Raising a lower bound with dressed operators: 3 electrons in 4 orbitals of HBe···H···H with H1 1.40 Å from Be and 1.17 Å from H4

The reacting complex HBe···H···H, with H1 1.40 Å from Be and 1.17 Å from H4, in a straight line. We keep 3 electrons in 4 localized ROHF/6-31G* orbitals of the doublet, and freeze the other 4. Filled in the mean field: 1 = σ(H1–Be). Half filled: 2 = sp(Be) − s(H4). Empty: 3 = p(Be), 4 = σ*(H1–Be).

Let a_p and b_p remove an up and a down electron from orbital p, and E_pq = a_p†a_q + b_p†b_q. Then H = Σ h_pq E_pq + ½ Σ (pq|rs) (E_pq E_rs − δ_qr E_ps) is defined by these rounded integrals, with h_pq = h_qp and (pq|rs) = (qp|rs) = (rs|pq). Any others are set to zero. That can drop small repulsion integrals. With that and the rounding, this H is only a model of the active space. Energies are in millihartree.
h11 = −1417, h22 = −1041, h33 = −683, h44 = −614, h12 = 46, h14 = −178, h24 = −13
(11|11) = 537, (11|22) = 386, (11|33) = 301, (11|44) = 518, (22|22) = 503, (22|33) = 221, (22|44) = 352, (33|33) = 365, (33|44) = 313, (44|44) = 540
(12|12) = 79, (13|13) = 22, (14|14) = 120, (23|23) = 10, (24|24) = 41, (34|34) = 26
(11|12) = 37, (11|14) = 121, (11|24) = 7, (22|12) = −83, (22|14) = 35, (22|24) = 68, (33|12) = 57, (33|14) = −18, (33|24) = −45, (44|12) = 47, (44|14) = 135
(12|24) = −44, (13|23) = 14, (13|34) = −21, (14|24) = 25, (23|34) = −16

E₀ is the lowest energy of this finite-basis H for 3 electrons with total spin 1/2. ⟨H⟩ is linear in the moments γ_pq = ⟨E_pq⟩ and Γ(pq|rs) = ⟨E_pq E_rs⟩ − δ_qr γ_ps, the spin-free one- and two-electron reduced density matrices (RDMs). As H is real, we can take the state to be real, with γ_pq = γ_qp and Γ(pq|rs) = Γ(rs|pq) = Γ(qp|sr). Minimizing ⟨H⟩ over all values of the moments that meet a chosen set of necessary conditions is a semidefinite program, and gives a lower bound (the variational 2-RDM method, or bootstrap).

Our operators are the excitations E_pq, the triplet excitations M_pq = √6 b_p†a_q, the singlet pairs S_pq = b_q a_p + b_p a_q, the triplet pairs T_pq = √6 a_q a_p, the hole pairs S† and T†, and c_p = √2 a_p and c†. The square roots only clear fractions. Averaging a state over all directions of its spin leaves γ and Γ unchanged, so we always do so, for trial states too. Then γ and Γ determine the averages of our operators' products, through ⟨a_p†a_q⟩ = γ_pq/2, ⟨a_p†b_r†b_s a_q⟩ = [2Γ(pq|rs) + Γ(ps|rq)]/6 and ⟨a_p†a_r†a_s a_q⟩ = [Γ(pq|rs) − Γ(ps|rq)]/6, and the same with a and b exchanged.

The N-representability conditions that we impose are:
- Sum rules, two for the number of electrons and one for the total spin: Σ γ_pp = 3, Σ_r Γ(pq|rr) = 2γ_pq and Σ Γ(pq|qp) = 0.
- The square O†O has ⟨O†O⟩ ≥ 0 for every real combination O of the operators in a chosen basis, so that their moment matrix ⟨A†B⟩ is positive semidefinite. It has a block for each type of operator, and the constant 1 counts as type E. Complete blocks give the P (S, T), Q (S†, T†) and G (E, M) conditions.

For a cubic operator O, the three-body terms cancel in the anticommutator {O†, O} = O†O + OO†, which we take as its square. So ⟨{O†, O}⟩ ≥ 0 is one more condition on the same moments (Erdahl). Cubic operators in the basis get blocks of their own, with entries ⟨{A†, B}⟩. The blocks Ec and Ma hold the products E_pq c_r (spin 1/2) and M_pq a_r (spin 3/2), and if complete they give the T2 condition. Sc and Ta hold S_pq c_r (spin 1/2) and T_pq a_r (spin 3/2), and give T1. Not all are independent, as S_pq c_r + S_qr c_p + S_rp c_q = 0.

This H is small enough to diagonalize, so we do that first. To make a trial state, we take the main kets of the exact lowest state, and optimize and round their amplitudes. This trial state, which we don't normalize, gives an upper bound. In its kets, pq creates the singlet pair a_p†b_q† + a_q†b_p†, pp creates a_p†b_p†, and a lone p creates a_p†.
ψ = 500|11 2⟩ − 39|44 2⟩ − 32|24 1⟩ − 15|14 2⟩ − 11|33 2⟩ + 11|44 1⟩ − 9|11 4⟩ + 9|33 1⟩ + 5|22 1⟩
Its energy is U ≈ −2659.979, and its correlation energy, counted from its first ket, is 15.0. The orbitals hold 1.98, 1.00, 0.00 and 0.02 electrons. By the gap we mean U minus the lower bound, and by a gain or loss a rise or fall of the lower bound. We also use E₀ to judge our progress and decide when to stop.

We start with every linear and quadratic operator in the basis. The bound is then −2661.411.

The solver's cost grows with the size of the moment matrix, so here we add dressed operators: fixed combinations of up to 5 terms, each of which takes only one row. To find candidates, we take the matrix that each cubic block would have if it were complete, as 1 − θ times its value at the minimizer plus θ times its value in ψ. We search it for small submatrices with a negative eigenvalue, and round the lowest eigenvectors of the most promising. There are three ways to use each: imposing only its own square, adding it to the basis as one operator, so that it can mix with the others in its block, and adding each of its terms separately. Each way includes the one before. At each step we try each candidate as one operator, and keep the one that gains most. Afterwards we compare the three ways for the winner and a random sample of the others. Choices are made before rounding, and ties or very near ties are broken arbitrarily. Gains, losses and computed bounds follow from the rounded gaps, so a very small gain or loss shows as zero. Moments, matrix entries, weights and other diagnostics are each rounded from unrounded values, so they can disagree in the last digits, or show as zero when small. Numbers are computed in floating point unless they are called proved. Proved bounds are rounded outwards, and the windows between them come from the printed numbers, as do percentages. By the minimizer we mean the optimal moments, taken near their analytic centre if they aren't unique.

The dual solution is a certificate: it writes ⟨H⟩ as the bound plus nonnegative terms, such as weighted squares. A term's slack is its value in ψ, so the slacks add up to the gap and show where the bound, or ψ, falls short. In a tight certificate, an operator's square can therefore have a large weight only if the operator nearly annihilates ψ. A certificate's split into squares isn't unique, so squares that we quote in different places can come from different splits.

Step 1. The gap is 1.432. We try 11 candidates, and show 6.
Slack in each block or other part of the certificate, leaving out any that rounds to zero: E 0.69, M 0.47, S 0.19, S† 0.07, T 0.01.
The minimizer has Γ(24|42) = −0.009 (−0.003 in ψ; coefficient 41 in ⟨H⟩, counting every term with this moment) and Γ(11|44) = 0.004 (0.008 in ψ). For A = E24c1, B = E21c1 and C = E24c4,
⟨{A†, A}⟩ = 2γ22 − Γ(11|22) + Γ(11|44) + 2Γ(24|42) = 0.008
⟨{A†, B}⟩ = Γ(11|14) + Γ(12|24) = 0.108, ⟨{B†, B}⟩ = γ22 + Γ(11|11) − Γ(11|22) = 1.00
⟨{A†, C}⟩ = −Γ(12|24) − Γ(14|22) + Γ(14|44) = −0.108, ⟨{B†, C}⟩ = Γ(14|14) = −0.17, ⟨{C†, C}⟩ = γ22 − Γ(22|44) + Γ(44|44) = 0.99
So O = A − 0.1B + 0.1C has ⟨{O†, O}⟩ = −0.012, against 0.0030 in ψ.
θ | O | ⟨{O†, O}⟩ | in ψ | gain from its square | as one operator | as separate terms
0 | E24c1 − 0.9 E21c4 − 0.2 E21c1 + 0.2 E24c4 | −0.038 | 0.010 | 0.399 | 0.399 | 0.467
0 | E24c1 − 0.1 E21c1 + 0.1 E24c4 | −0.012 | 0.0030 | 0.330 | 0.330 | 0.335
0.7 | E24c1 − 0.8 E21c4 − 0.16 E21c1 + 0.16 E24c4 | −0.036 | 0.0068 | 0.448 | 0.448 | 0.467
0 | M11a4 − 0.7 M11a2 + 0.1 M21a2 − 0.04 M41a2 | −0.021 | 0.010 | 0.231 | 0.231 | 0.261
0 | M11a4 + 0.07 M21a2 | −0.010 | 0.013 | 0.183 | 0.183 | 0.185
0.7 | S12c4 − S24c1 − 0.1 S11c2 + 0.1 S44c2 | −0.046 | 0.0059 | 0.602 | 0.602 | 0.682
We keep S12c4 − S24c1 − 0.1 S11c2 + 0.1 S44c2. To see why S24c1 and S11c2 go together, note that S24c1|24 1⟩ = S11c2|11 2⟩ and S24c1|14 2⟩ = −0.5 S11c2|11 2⟩. In ψ, |24 1⟩, |14 2⟩ and |11 2⟩ have amplitudes −32, −15 and 500, so they cancel in S24c1 + 0.049 S11c2. Its square averages to 0.010 in ψ, against 0.021 for S24c1 alone.

Step 2. The gap is 0.830. We try 10 candidates, and show 4.
Terms with most slack, taking at most one from each block: the square of S14 − 0.36 S22 − 0.31 S24 + 0.17 S44 + … with weight 137 has 0.24; the square of M14 − 0.1 M11 − 0.08 M41 + 0.06 M22 + … with weight 189 has 0.17; the square of S12c4 − S24c1 − 0.1 S11c2 + 0.1 S44c2 with weight 19 has 0.12.
The minimizer has Γ(12|21) = −0.979 (−0.984 in ψ; coefficient 79 in ⟨H⟩). For A = M11a2 and B = M12a4,
⟨{A†, A}⟩ = 3γ11 − 3Γ(11|11) − Γ(11|22) − 2Γ(12|21) = −0.007
⟨{A†, B}⟩ = 3Γ(11|14) + Γ(12|24) − Γ(14|22) = 0.10, ⟨{B†, B}⟩ = 3γ11 − 2Γ(11|22) − 2Γ(11|44) − Γ(12|21) − Γ(14|41) + Γ(22|44) − Γ(24|42) = 2.98
So O = A − 0.03B has ⟨{O†, O}⟩ = −0.010, against 0.0056 in ψ.
θ | O | ⟨{O†, O}⟩ | in ψ | gain from its square | as one operator | as separate terms
0 | M11a2 − 0.03 M12a4 | −0.010 | 0.0056 | 0.058 | 0.058 | 0.059
0.7 | M11a2 − 0.3 M11a4 + 0.04 M41a2 − 0.03 M12a4 − 0.03 M21a2 | −0.015 | 0.0012 | 0.089 | 0.089 | 0.090
0 | M11a2 + 0.03 M41a2 | −0.010 | 0.0057 | 0.058 | 0.058 | 0.059
0.7 | S24c1 − 0.8 S12c4 + 0.7 S22c4 + 0.08 S11c2 − 0.07 S44c2 | −0.020 | 0.0024 | 0.113 | 0.142 | 0.166
We keep S24c1 − 0.8 S12c4 + 0.7 S22c4 + 0.08 S11c2 − 0.07 S44c2. Note that S12c4|24 1⟩ = −0.5 S11c2|11 2⟩ and S12c4|14 2⟩ = −0.5 S11c2|11 2⟩. In ψ, |24 1⟩, |14 2⟩ and |11 2⟩ have amplitudes −32, −15 and 500, so they cancel in S12c4 − 0.047 S11c2. Its square averages to 0.0090 in ψ, against 0.019 for S12c4 alone.

Step 3. The gap is 0.688. We try 11 candidates, and show 5.
Slack by part: E 0.15, M 0.15, S 0.26, S† 0.02, T 0.01, Sc 0.10.
The minimizer has Γ(44|44) = 0.0144 (0.0130 in ψ). For A = M42a4, B = M12a4 and C = M41a2,
⟨{A†, A}⟩ = 3γ44 − Γ(22|44) − 2Γ(24|42) − 3Γ(44|44) = 0.0015
⟨{A†, B}⟩ = 3γ14 − Γ(12|24) − 2Γ(14|22) − 3Γ(14|44) = −0.094, ⟨{B†, B}⟩ = 3γ11 − 2Γ(11|22) − 2Γ(11|44) − Γ(12|21) − Γ(14|41) + Γ(22|44) − Γ(24|42) = 2.98
⟨{A†, C}⟩ = Γ(12|24) − Γ(14|22) + 3Γ(14|44) = 0.094, ⟨{B†, C}⟩ = 3Γ(14|14) = −0.48, ⟨{C†, C}⟩ = 3γ44 + Γ(11|22) − 2Γ(11|44) − Γ(12|21) − Γ(14|41) − 2Γ(22|44) − Γ(24|42) = 2.98
So O = A + 0.03B − 0.03C has ⟨{O†, O}⟩ = −0.0036, against 0.00092 in ψ.
θ | O | ⟨{O†, O}⟩ | in ψ | gain from its square | as one operator | as separate terms
0 | E21c4 + 0.1 E21c1 − 0.1 E24c4 − 0.02 E41c1 | −0.0024 | 0.0022 | 0.004 | 0.004 | 0.007
0 | M42a4 + 0.03 M12a4 − 0.03 M41a2 + 0.02 M22a4 | −0.0046 | 0.00006 | 0.018 | 0.018 | 0.019
0 | M42a4 + 0.03 M12a4 − 0.03 M41a2 | −0.0036 | 0.00092 | 0.009 | 0.009 | 0.009
0 | S12c4 − 0.7 S22c1 − 0.6 S24c1 + 0.1 S44c2 − 0.06 S11c2 | −0.011 | 0.0043 | 0.039 | 0.106 | 0.121
0 | S22c3 − 0.6 S12c3 + 0.2 S11c3 | −0.0038 | 0.0015 | 0.031 | 0.031 | 0.032
We keep S12c4 − 0.7 S22c1 − 0.6 S24c1 + 0.1 S44c2 − 0.06 S11c2. Since S24c1 takes an electron from the nearly empty σ*(H1–Be), and its adjoint puts an electron into the nearly full σ(H1–Be), both nearly annihilate ψ, and its square averages to only 0.021 there.

Step 4. The gap is 0.582. We try 11 candidates, and show 5.
Terms with most slack: the square of M14 − 0.08 M41 + 0.06 M22 − 0.06 M11 + … with weight 196 has 0.11; the square of S12c4 − 0.9 S24c1 − 0.31 S22c1 − 0.29 S22c4 + … with weight 29 has 0.11.
The minimizer has γ33 = 0.0039 (0.0016 in ψ) and γ12 = −0.0156 (−0.0136 in ψ; coefficient 92 in ⟨H⟩). For A = S22c3, B = S11c3, C = S12c3 and D = S44c3,
⟨{A†, A}⟩ = 8 − 8γ22 − 4γ33 + 4Γ(22|22) + 4Γ(22|33) = 0.0057
⟨{A†, B}⟩ = 4Γ(12|12) = −0.0069, ⟨{B†, B}⟩ = 8 − 8γ11 − 4γ33 + 4Γ(11|11) + 4Γ(11|33) = 0.053
⟨{A†, C}⟩ = −4γ12 + 4Γ(12|22) + 2Γ(12|33) = 0.0152, ⟨{B†, C}⟩ = −4γ12 + 4Γ(11|12) + 2Γ(12|33) = 0.006, ⟨{C†, C}⟩ = 4 − 2γ11 − 2γ22 − 2γ33 + 2Γ(11|22) + Γ(11|33) + 2Γ(12|21) + Γ(22|33) = 0.030
⟨{A†, D}⟩ = 4Γ(24|24) = 0.003, ⟨{B†, D}⟩ = 4Γ(14|14) = −0.63, ⟨{C†, D}⟩ = 4Γ(14|24) = −0.10, ⟨{D†, D}⟩ = 8 − 4γ33 − 8γ44 + 4Γ(33|44) + 4Γ(44|44) = 7.89
So O = A + 0.7B − 0.4C + 0.05D has ⟨{O†, O}⟩ = −0.0088, against 0.00038 in ψ.
θ | O | ⟨{O†, O}⟩ | in ψ | gain from its square | as one operator | as separate terms
0 | E24c1 − 0.4 E21c4 − 0.12 E21c1 + 0.1 E24c4 + 0.03 E22c1 | −0.0029 | 0.0040 | 0.012 | 0.012 | 0.025
0 | M11a2 − 0.6 M11a4 − 0.05 M21a2 + 0.05 M41a2 − 0.02 M12a4 | −0.0048 | 0.0021 | 0.029 | 0.029 | 0.030
0.7 | M11a2 − 0.43 M11a4 − 0.04 M21a2 + 0.04 M41a2 − 0.026 M12a4 | −0.0040 | 0.0013 | 0.026 | 0.026 | 0.030
0 | S22c3 + 0.7 S11c3 − 0.4 S12c3 + 0.05 S44c3 | −0.0088 | 0.00038 | 0.087 | 0.087 | 0.099
0 | S22c3 − 0.5 S12c3 + 0.2 S11c3 | −0.0040 | 0.0011 | 0.063 | 0.063 | 0.065
We keep S22c3 + 0.7 S11c3 − 0.4 S12c3 + 0.05 S44c3. Note that (S11c3)†|44 2⟩ = (S44c3)†|11 2⟩. These kets have amplitudes −39 and 500 in ψ, so they cancel in the adjoint of S11c3 + 0.078 S44c3. Its square averages to less than 0.00001 in ψ, against 0.048 for S11c3 alone.

Step 5. The gap is 0.495. We try 9 candidates, and show 5.
The off-diagonal moments that lower the minimizer's energy most, relative to ψ, are Γ(14|14) = −0.1572 (−0.1539 in ψ; coefficient 120 in ⟨H⟩), Γ(13|13) = −0.060 (−0.043 in ψ; coefficient 22 in ⟨H⟩) and Γ(14|24) = −0.0243 (−0.0209 in ψ; coefficient 50 in ⟨H⟩).
The minimizer has Γ(11|44) = 0.0061 (0.0077 in ψ) and Γ(13|13) = −0.060 (−0.043 in ψ; coefficient 22 in ⟨H⟩). For A = S11c4, B = S33c4 and C = S11c2,
⟨{A†, A}⟩ = 8 − 8γ11 − 4γ44 + 4Γ(11|11) + 4Γ(11|44) = 0.0057
⟨{A†, B}⟩ = 4Γ(13|13) = −0.240, ⟨{B†, B}⟩ = 8 − 8γ33 − 4γ44 + 4Γ(33|33) + 4Γ(33|44) = 7.91
⟨{A†, C}⟩ = −4γ24 + 4Γ(11|24) = −0.071, ⟨{B†, C}⟩ = 0, ⟨{C†, C}⟩ = 8 − 8γ11 − 4γ22 + 4Γ(11|11) + 4Γ(11|22) = 3.97
So O = A + 0.03B + 0.02C has ⟨{O†, O}⟩ = −0.0028, against 0.00055 in ψ.
θ | O | ⟨{O†, O}⟩ | in ψ | gain from its square | as one operator | as separate terms
0 | E24c1 − 0.1 E21c1 + 0.1 E24c4 + 0.02 E22c1 | −0.0012 | 0.0021 | 0.003 | 0.003 | 0.003
0 | E24c1 − 0.8 E21c4 − 0.16 E21c1 + 0.16 E24c4 + 0.03 E41c1 | −0.0032 | 0.0051 | 0.015 | 0.015 | 0.018
0 | S11c4 − 0.5 S14c2 + 0.03 S33c4 + 0.02 S11c2 | −0.0053 | 0.00066 | 0.073 | 0.076 | 0.199
0 | S11c4 + 0.03 S33c4 + 0.02 S11c2 | −0.0028 | 0.00055 | 0.026 | 0.032 | 0.101
0 | S22c3 − 0.7 S12c3 + 0.1 S11c3 + 0.04 S24c3 | −0.0017 | 0.00029 | 0.023 | 0.036 | 0.048
We keep S11c4 − 0.5 S14c2 + 0.03 S33c4 + 0.02 S11c2. Note that (S11c4)†|33 2⟩ = (S33c4)†|11 2⟩. These kets have amplitudes −11 and 500 in ψ, so they cancel in the adjoint of S11c4 + 0.022 S33c4. Its square averages to 0.0013 in ψ, against 0.0051 for S11c4 alone.

Step 6. The gap is 0.419. We try 11 candidates, and show 5.
Terms with most slack: the square of S12c4 − 0.86 S24c1 − 0.4 S22c1 − 0.31 S22c4 + … with weight 32 has 0.12; the square of M14 − 0.08 M41 − 0.07 M11 + 0.07 M44 + … with weight 190 has 0.10; the square of S14 + 0.29 S33 + 0.15 S44 + 0.09 S24 + … with weight 272 has 0.06.
The minimizer has γ33 = 0.0035 (0.0016 in ψ) and γ12 = −0.0143 (−0.0136 in ψ; coefficient 92 in ⟨H⟩). For A = S22c3, B = S12c3, C = S11c3 and D = S24c3,
⟨{A†, A}⟩ = 8 − 8γ22 − 4γ33 + 4Γ(22|22) + 4Γ(22|33) = 0.0079
⟨{A†, B}⟩ = −4γ12 + 4Γ(12|22) + 2Γ(12|33) = 0.0147, ⟨{B†, B}⟩ = 4 − 2γ11 − 2γ22 − 2γ33 + 2Γ(11|22) + Γ(11|33) + 2Γ(12|21) + Γ(22|33) = 0.0270
⟨{A†, C}⟩ = 4Γ(12|12) = −0.0020, ⟨{B†, C}⟩ = −4γ12 + 4Γ(11|12) + 2Γ(12|33) = 0.0074, ⟨{C†, C}⟩ = 8 − 8γ11 − 4γ33 + 4Γ(11|11) + 4Γ(11|33) = 0.055
⟨{A†, D}⟩ = −4γ24 + 4Γ(22|24) + 2Γ(24|33) = 0.082, ⟨{B†, D}⟩ = −2γ14 + 2Γ(12|24) + 2Γ(14|22) + Γ(14|33) = 0.198, ⟨{C†, D}⟩ = 4Γ(12|14) = −0.01, ⟨{D†, D}⟩ = 4 − 2γ22 − 2γ33 − 2γ44 + Γ(22|33) + 2Γ(22|44) + 2Γ(24|42) + Γ(33|44) = 1.99
So O = A − 0.9B + 0.2C + 0.05D has ⟨{O†, O}⟩ = −0.0028, against 0.0011 in ψ.
θ | O | ⟨{O†, O}⟩ | in ψ | gain from its square | as one operator | as separate terms
0 | E21c4 − 0.1 E24c4 + 0.09 E21c1 + 0.02 E21c2 − 0.02 E41c1 | −0.0020 | 0.0015 | 0.009 | 0.009 | 0.011
0 | E12c1 + 0.5 E11c2 − 0.07 E14c2 − 0.06 E42c1 − 0.05 E12c4 | −0.0026 | 0.0020 | 0.016 | 0.016 | 0.018
0 | S12c4 − 0.2 S22c4 − 0.04 S11c2 + 0.04 S44c2 + 0.01 S33c4 | −0.0027 | 0.00053 | 0.021 | 0.061 | 0.130
0.7 | S12c4 − 0.4 S22c4 − 0.04 S11c2 + 0.04 S44c2 + 0.01 S33c4 | −0.0026 | 0.00025 | 0.024 | 0.060 | 0.130
0 | S22c3 − 0.9 S12c3 + 0.2 S11c3 + 0.05 S24c3 | −0.0028 | 0.0011 | 0.026 | 0.037 | 0.040
We keep S12c4 − 0.2 S22c4 − 0.04 S11c2 + 0.04 S44c2 + 0.01 S33c4. Since S12c4 takes an electron from the nearly empty σ*(H1–Be), and its adjoint puts an electron into the nearly full σ(H1–Be), both nearly annihilate ψ, and its square averages to only 0.019 there.

Step 7. The gap is 0.358. We try 9 candidates, and show 6.
The minimizer has Γ(24|42) = −0.0038 (−0.0026 in ψ; coefficient 41 in ⟨H⟩) and Γ(11|44) = 0.0065 (0.0077 in ψ). For A = S24c1, B = S11c4, C = S11c2 and D = S44c2,
⟨{A†, A}⟩ = 4 − 2γ11 − 2γ22 − 2γ44 + Γ(11|22) + Γ(11|44) + 2Γ(22|44) + 2Γ(24|42) = 0.01861
⟨{A†, B}⟩ = 2γ12 − 2Γ(11|12) − 2Γ(12|44) − 2Γ(14|42) = 0.0016, ⟨{B†, B}⟩ = 8 − 8γ11 − 4γ44 + 4Γ(11|11) + 4Γ(11|44) = 0.008
⟨{A†, C}⟩ = 2γ14 − 2Γ(11|14) − 2Γ(12|24) − 2Γ(14|22) = −0.2098, ⟨{B†, C}⟩ = −4γ24 + 4Γ(11|24) = −0.073, ⟨{C†, C}⟩ = 8 − 8γ11 − 4γ22 + 4Γ(11|11) + 4Γ(11|22) = 3.97
⟨{A†, D}⟩ = 2γ14 + 2Γ(12|24) − 2Γ(14|44) = 0.2111, ⟨{B†, D}⟩ = −4Γ(12|14) = 0.009, ⟨{C†, D}⟩ = 4Γ(14|14) = −0.63, ⟨{D†, D}⟩ = 8 − 4γ22 − 8γ44 + 4Γ(22|44) + 4Γ(44|44) = 3.98
So O = A + 0.3B + 0.05C − 0.05D has ⟨{O†, O}⟩ = −0.0012, against 0.0016 in ψ.
θ | O | ⟨{O†, O}⟩ | in ψ | gain from its square | as one operator | as separate terms
0 | M11a2 − 0.4 M11a4 − 0.04 M21a2 + 0.04 M41a2 − 0.03 M12a4 | −0.0038 | 0.0013 | 0.048 | 0.048 | 0.051
0 | M11a2 − 0.6 M11a4 − 0.05 M21a2 + 0.05 M41a2 | −0.0026 | 0.0037 | 0.012 | 0.012 | 0.013
0.7 | M11a2 − 0.38 M11a4 + 0.04 M41a2 − 0.03 M21a2 − 0.027 M12a4 | −0.0038 | 0.0012 | 0.048 | 0.048 | 0.051
0 | S24c1 − 0.5 S44c1 + 0.2 S33c1 + 0.05 S11c2 − 0.04 S44c2 | −0.0022 | 0.0014 | 0.015 | 0.084 | 0.125
0 | S24c1 + 0.3 S11c4 + 0.05 S11c2 − 0.05 S44c2 | −0.0012 | 0.0016 | 0.015 | 0.044 | 0.069
0.7 | S14c3 + 0.24 S11c3 + 0.02 S44c3 − 0.01 S24c3 | −0.00036 | 0.000006 | 0.002 | 0.003 | 0.021
We keep S24c1 − 0.5 S44c1 + 0.2 S33c1 + 0.05 S11c2 − 0.04 S44c2.

Step 8. The gap is 0.274. We try 9 candidates, and show 5.
The minimizer has γ24 = −0.0234 (−0.0208 in ψ; coefficient −26 in ⟨H⟩) and Γ(12|41) = 0.0212 (0.0188 in ψ; coefficient 0 in ⟨H⟩). For A = S14c3, B = S22c3 and C = S12c3,
⟨{A†, A}⟩ = 4 − 2γ11 − 2γ33 − 2γ44 + Γ(11|33) + 2Γ(11|44) + 2Γ(14|41) + Γ(33|44) = 0.00009
⟨{A†, B}⟩ = 4Γ(12|42) = 0.00103, ⟨{B†, B}⟩ = 8 − 8γ22 − 4γ33 + 4Γ(22|22) + 4Γ(22|33) = 0.0067
⟨{A†, C}⟩ = −2γ24 + 2Γ(11|24) + 2Γ(12|41) + Γ(24|33) = 0.00305, ⟨{B†, C}⟩ = −4γ12 + 4Γ(12|22) + 2Γ(12|33) = 0.0145, ⟨{C†, C}⟩ = 4 − 2γ11 − 2γ22 − 2γ33 + 2Γ(11|22) + Γ(11|33) + 2Γ(12|21) + Γ(22|33) = 0.0318
So O = A + 0.6B − 0.4C has ⟨{O†, O}⟩ = −0.00057, against 0.00016 in ψ.
θ | O | ⟨{O†, O}⟩ | in ψ | gain from its square | as one operator | as separate terms
0 | E32c3 − 0.5 E31c3 + 0.4 E33c2 − 0.2 E33c1 | −0.0018 | 0.00008 | 0.022 | 0.022 | 0.024
0 | E32c3 + 0.5 E33c2 | −0.0013 | 0 | 0.019 | 0.019 | 0.019
0.7 | M11a2 − 0.37 M11a4 + 0.04 M41a2 − 0.034 M21a2 − 0.027 M12a4 | −0.0030 | 0.0012 | 0.032 | 0.032 | 0.032
0.7 | S14c3 + 0.6 S22c3 + 0.5 S11c3 − 0.3 S12c3 + 0.04 S44c3 | −0.0018 | 0.00009 | 0.008 | 0.011 | 0.020
0 | S14c3 + 0.6 S22c3 − 0.4 S12c3 | −0.00057 | 0.00016 | 0.004 | 0.019 | 0.020
We keep M11a2 − 0.37 M11a4 + 0.04 M41a2 − 0.034 M21a2 − 0.027 M12a4. Note that M11a4|24 1⟩ = M21a2|11 2⟩. These kets have amplitudes −32 and 500 in ψ, so they cancel in M11a4 + 0.064 M21a2. Its square averages to 0.013 in ψ, against 0.027 for M11a4 alone.

Step 9. The gap is 0.242. We try 6 candidates.
Terms with most slack: the square of M14 − 0.08 M41 + 0.07 M22 + 0.05 M12 + … with weight 196 has 0.09; the square of S12c4 − 0.43 S11c4 − 0.41 S24c1 − 0.25 S22c4 + … with weight 44 has 0.05.
The minimizer has γ14 = 0.0046 (0.0040 in ψ; coefficient −356 in ⟨H⟩) and γ33 = 0.0023 (0.0016 in ψ). For A = S14c3, B = S11c3, C = S12c3 and D = S44c3,
⟨{A†, A}⟩ = 4 − 2γ11 − 2γ33 − 2γ44 + Γ(11|33) + 2Γ(11|44) + 2Γ(14|41) + Γ(33|44) = 0.00018
⟨{A†, B}⟩ = −4γ14 + 4Γ(11|14) + 2Γ(14|33) = 0.00025, ⟨{B†, B}⟩ = 8 − 8γ11 − 4γ33 + 4Γ(11|11) + 4Γ(11|33) = 0.0513
⟨{A†, C}⟩ = −2γ24 + 2Γ(11|24) + 2Γ(12|41) + Γ(24|33) = 0.0029, ⟨{B†, C}⟩ = −4γ12 + 4Γ(11|12) + 2Γ(12|33) = 0.0060, ⟨{C†, C}⟩ = 4 − 2γ11 − 2γ22 − 2γ33 + 2Γ(11|22) + Γ(11|33) + 2Γ(12|21) + Γ(22|33) = 0.032
⟨{A†, D}⟩ = −4γ14 + 2Γ(14|33) + 4Γ(14|44) = −0.0174, ⟨{B†, D}⟩ = 4Γ(14|14) = −0.627, ⟨{C†, D}⟩ = 4Γ(14|24) = −0.088, ⟨{D†, D}⟩ = 8 − 4γ33 − 8γ44 + 4Γ(33|44) + 4Γ(44|44) = 7.88
So O = A + 0.5B − 0.1C + 0.04D has ⟨{O†, O}⟩ = −0.00077, against 0.00010 in ψ.
θ | O | ⟨{O†, O}⟩ | in ψ | gain from its square | as one operator | as separate terms
0 | E32c3 + 0.5 E33c2 | −0.00092 | 0 | 0.011 | 0.011 | 0.011
0 | M42a4 + 0.03 M12a4 − 0.03 M41a2 + 0.02 M22a4 | −0.00085 | 0.000059 | 0.011 | 0.024 | 0.024
0 | S14c3 + 0.6 S11c3 + 0.4 S22c3 − 0.3 S12c3 + 0.05 S44c3 | −0.0011 | 0.00023 | 0.006 | 0.008 | 0.011
0.7 | S14c3 + 0.64 S11c3 + 0.5 S22c3 − 0.3 S12c3 + 0.05 S44c3 | −0.0013 | 0.00002 | 0.008 | 0.008 | 0.011
0.7 | S14c3 + 0.53 S11c3 + 0.044 S44c3 − 0.01 S24c3 | −0.00085 | 0.000003 | 0.007 | 0.007 | 0.011
0 | S14c3 + 0.5 S11c3 − 0.1 S12c3 + 0.04 S44c3 | −0.00077 | 0.00010 | 0.006 | 0.007 | 0.011
We keep M42a4 + 0.03 M12a4 − 0.03 M41a2 + 0.02 M22a4.

Step 10. The gap is 0.218. We try 9 candidates, and show 5.
The minimizer has γ44 = 0.0203 (0.0193 in ψ) and γ24 = −0.025 (−0.021 in ψ; coefficient −26 in ⟨H⟩). For A = S14c3 and B = S12c3,
⟨{A†, A}⟩ = 4 − 2γ11 − 2γ33 − 2γ44 + Γ(11|33) + 2Γ(11|44) + 2Γ(14|41) + Γ(33|44) = −0.00003
⟨{A†, B}⟩ = −2γ24 + 2Γ(11|24) + 2Γ(12|41) + Γ(24|33) = 0.0026, ⟨{B†, B}⟩ = 4 − 2γ11 − 2γ22 − 2γ33 + 2Γ(11|22) + Γ(11|33) + 2Γ(12|21) + Γ(22|33) = 0.032
So O = A − 0.1B has ⟨{O†, O}⟩ = −0.00023, against 0.00013 in ψ.
θ | O | ⟨{O†, O}⟩ | in ψ | gain from its square | as one operator | as separate terms
0 | M31a3 + 0.3 M32a3 − 0.06 M21a4 | −0.000045 | 0.000015 | 0.000 | 0.003 | 0.004
0 | M31a3 + 0.3 M32a3 | −0.000040 | 0 | 0.000 | 0.002 | 0.003
0 | S14c3 + 0.3 S11c3 + 0.026 S44c3 − 0.01 S24c3 | −0.00046 | 0.000002 | 0.008 | 0.019 | 0.025
0.7 | S14c3 − 0.01 S24c3 + 0.002 S44c3 | −0.00029 | 0.000002 | 0.010 | 0.011 | 0.012
0 | S14c3 − 0.1 S12c3 | −0.00023 | 0.00013 | 0.004 | 0.005 | 0.007
We keep S14c3 + 0.3 S11c3 + 0.026 S44c3 − 0.01 S24c3.

Step 11. The gap is 0.199. We try 6 candidates, and show 5.
Slack by part: E 0.001, M 0.060, S 0.025, S† 0.001, Ma 0.024, Sc 0.088.
The minimizer has Γ(12|22) = −0.0083 (−0.0099 in ψ; coefficient −166 in ⟨H⟩) and γ33 = 0.0024 (0.0016 in ψ). For A = S22c3, B = S11c3, C = S12c3 and D = S44c3,
⟨{A†, A}⟩ = 8 − 8γ22 − 4γ33 + 4Γ(22|22) + 4Γ(22|33) = 0.00958
⟨{A†, B}⟩ = 4Γ(12|12) = −0.00204, ⟨{B†, B}⟩ = 8 − 8γ11 − 4γ33 + 4Γ(11|11) + 4Γ(11|33) = 0.05167
⟨{A†, C}⟩ = −4γ12 + 4Γ(12|22) + 2Γ(12|33) = 0.01637, ⟨{B†, C}⟩ = −4γ12 + 4Γ(11|12) + 2Γ(12|33) = 0.00603, ⟨{C†, C}⟩ = 4 − 2γ11 − 2γ22 − 2γ33 + 2Γ(11|22) + Γ(11|33) + 2Γ(12|21) + Γ(22|33) = 0.0323
⟨{A†, D}⟩ = 4Γ(24|24) = 0.0016, ⟨{B†, D}⟩ = 4Γ(14|14) = −0.6278, ⟨{C†, D}⟩ = 4Γ(14|24) = −0.0835, ⟨{D†, D}⟩ = 8 − 4γ33 − 8γ44 + 4Γ(33|44) + 4Γ(44|44) = 7.881
So O = A + 0.8B − 0.5C + 0.06D has ⟨{O†, O}⟩ = −0.00043, against 0.00039 in ψ.
θ | O | ⟨{O†, O}⟩ | in ψ | gain from its square | as one operator | as separate terms
0 | S22c3 + 0.8 S11c3 − 0.5 S12c3 + 0.06 S44c3 | −0.00043 | 0.00039 | 0.004 | 0.006 | 0.009
0.7 | S14c3 − 0.01 S24c3 + 0.002 S44c3 | −0.00010 | 0.000002 | 0.001 | 0.004 | 0.006
0 | S12c4 − 0.5 S11c4 − 0.5 S22c4 − 0.06 S11c2 + 0.033 S44c2 | −0.00027 | 0.00025 | 0.002 | 0.033 | 0.042
0 | S14c3 − 0.006 S24c3 + 0.002 S44c3 | −0.000087 | 0.000032 | 0.001 | 0.005 | 0.006
0 | S22c3 + 0.8 S11c3 − 0.6 S12c3 + 0.06 S44c3 + 0.01 S24c3 | −0.00048 | 0.00036 | 0.003 | 0.007 | 0.011
We keep S12c4 − 0.5 S11c4 − 0.5 S22c4 − 0.06 S11c2 + 0.033 S44c2.

Step 12. The gap is 0.166. We try 5 candidates.
Terms with most slack: the square of M14 − 0.08 M41 + 0.06 M22 + 0.05 M44 + … with weight 172 has 0.058; the square of M11a2 − 0.9 M42a4 − 0.37 M11a4 + 0.07 M41a2 + … with weight 26 has 0.033; the square of S12c4 − 0.96 S11c4 − 0.69 S24c1 − 0.49 S22c4 + … with weight 24 has 0.027.
θ | O | ⟨{O†, O}⟩ | in ψ | gain from its square | as one operator | as separate terms
0 | E42c4 + 0.5 E44c2 − 0.08 E41c2 − 0.07 E12c4 − 0.06 E42c1 | −0.00023 | 0.0010 | 0.001 | 0.001 | 0.001
0 | S14c3 − 0.01 S24c3 | −0.000092 | 0.000036 | 0.001 | 0.003 | 0.004
0 | S22c3 − 0.63 S12c3 + 0.6 S11c3 + 0.04 S44c3 + 0.025 S24c3 | −0.00058 | 0.000014 | 0.004 | 0.005 | 0.009
0.7 | S22c3 + 0.6 S11c3 − 0.6 S12c3 + 0.04 S44c3 + 0.02 S24c3 | −0.00055 | <0.000001 | 0.004 | 0.005 | 0.009
0 | S22c3 + 0.7 S11c3 − 0.5 S12c3 + 0.05 S44c3 | −0.00015 | 0.00032 | 0.001 | 0.002 | 0.005
We keep S22c3 − 0.63 S12c3 + 0.6 S11c3 + 0.04 S44c3 + 0.025 S24c3.

Step 13. The gap is 0.161. We try 5 candidates, and show 4.
θ | O | ⟨{O†, O}⟩ | in ψ | gain from its square | as one operator | as separate terms
0 | E42c4 + 0.5 E44c2 − 0.07 E12c4 − 0.07 E41c2 − 0.057 E42c1 | −0.00034 | 0.0010 | 0.001 | 0.001 | 0.002
0 | S14c3 − 0.01 S24c3 | −0.00010 | 0.000036 | 0.001 | 0.003 | 0.003
0 | S14c3 − 0.01 S24c3 + 0.002 S44c3 | −0.00012 | 0.000002 | 0.001 | 0.003 | 0.004
0 | S14c3 − 0.02 S11c3 − 0.01 S24c3 | −0.00012 | 0.000004 | 0.001 | 0.003 | 0.004
We keep S14c3 − 0.01 S24c3 + 0.002 S44c3.

Step 14. The gap is 0.158. We try 7 candidates, and show 5.
θ | O | ⟨{O†, O}⟩ | in ψ | gain from its square | as one operator | as separate terms
0 | E42c4 + 0.5 E44c2 − 0.08 E41c2 − 0.07 E12c4 − 0.06 E42c1 | −0.00047 | 0.0010 | 0.002 | 0.002 | 0.003
0 | E31c3 − 0.5 E32c3 + 0.5 E33c1 − 0.3 E33c2 | −0.00020 | 0.000016 | 0.000 | 0.000 | 0.000
0 | E31c3 + 0.5 E33c1 | −0.000067 | 0 | 0.000 | 0.000 | 0.000
0 | S14c3 + 0.2 S11c3 − 0.03 S13c4 + 0.017 S44c3 − 0.014 S24c3 | −0.000027 | 0.000041 | 0.000 | 0.001 | 0.001
0 | S14c3 + 0.2 S11c3 + 0.017 S44c3 − 0.014 S24c3 | −0.000021 | 0.000038 | 0.000 | 0.000 | 0.001
We keep E42c4 + 0.5 E44c2 − 0.08 E41c2 − 0.07 E12c4 − 0.06 E42c1.

Step 15. The gap is 0.156. We try 3 candidates.
θ | O | ⟨{O†, O}⟩ | in ψ | gain from its square | as one operator | as separate terms
0 | E32c3 + 0.5 E33c2 | −0.00038 | 0 | 0.001 | 0.001 | 0.001
0 | E42c4 + 0.48 E44c2 − 0.075 E41c2 − 0.07 E12c4 − 0.057 E42c1 | −0.000057 | 0.0010 | 0.001 | 0.001 | 0.001
0 | M42a4 − 0.8 M33a4 − 0.03 M41a2 + 0.028 M12a4 + 0.018 M22a4 | −0.000064 | 0.000020 | 0.000 | 0.001 | 0.002
We keep M42a4 − 0.8 M33a4 − 0.03 M41a2 + 0.028 M12a4 + 0.018 M22a4.

Step 16. The gap is 0.155. We try 3 candidates.
θ | O | ⟨{O†, O}⟩ | in ψ | gain from its square | as one operator | as separate terms
0 | E32c3 + 0.5 E33c2 | −0.00019 | 0 | 0.000 | 0.000 | 0.000
0 | E42c4 + 0.48 E44c2 − 0.075 E41c2 − 0.07 E12c4 − 0.057 E42c1 | −0.000059 | 0.0010 | 0.001 | 0.001 | 0.001
0 | E32c3 + 0.5 E33c2 − 0.1 E31c3 | −0.00023 | 0.000016 | 0.000 | 0.001 | 0.001
We keep E42c4 + 0.48 E44c2 − 0.075 E41c2 − 0.07 E12c4 − 0.057 E42c1.

With 16 dressed operators, the bound is −2660.133 and the gap is 0.154. We stop here to keep the program small. The operators' squares alone would leave a gap of 0.296, and their separate terms (30 operators) would leave 0.139.
For comparison, a greedy search with up to 16 plain operators, which also adds many operators at once and prunes them, picks these, with the gap after each: S11c2, S12c4, S24c1 and S44c2 → 0.750; S22c1 → 0.648; S22c4 → 0.567; S11c4 and S33c4 → 0.314; S13c2, S14c3, S22c3, S23c1, S33c1, S33c2 and S44c1 → 0.195; S11c3 → 0.190.

Completing every cubic block would leave a gap of 0.034.

The sum-of-squares certificate for the conditions that we chose, rounded to rational numbers and verified in exact arithmetic, proves E₀ ≥ −2660.134. These are some of its main squares:
weight | operator | slack
175 | S14 + 0.3 S24 + 0.22 S22 + 0.18 S44 + … | 0.001
154 | M14 − 0.08 M41 + 0.06 M22 + 0.05 M12 + … | 0.053
140 | S44 + 0.08 S11 + 0.08 S33 + 0.06 S22 + … | 0.006
104 | S33 − 0.17 S24 + 0.06 S12 + … | 0.013
26 | S11c4 − 0.7 S12c4 + 0.65 S24c1 − 0.43 S44c1 + … | 0.027
18 | S11c4 + 0.97 S12c4 − 0.51 S24c1 − 0.5 S14c2 + … | 0.014

With the trial state, we have proved −2660.134 ≤ E₀ ≤ −2659.979, a window of 0.155, or 1.0% of ψ's correlation energy. Our earlier diagonalization gave E₀ ≈ −2659.986, so the lower bound is off by 0.148 and the upper by 0.007.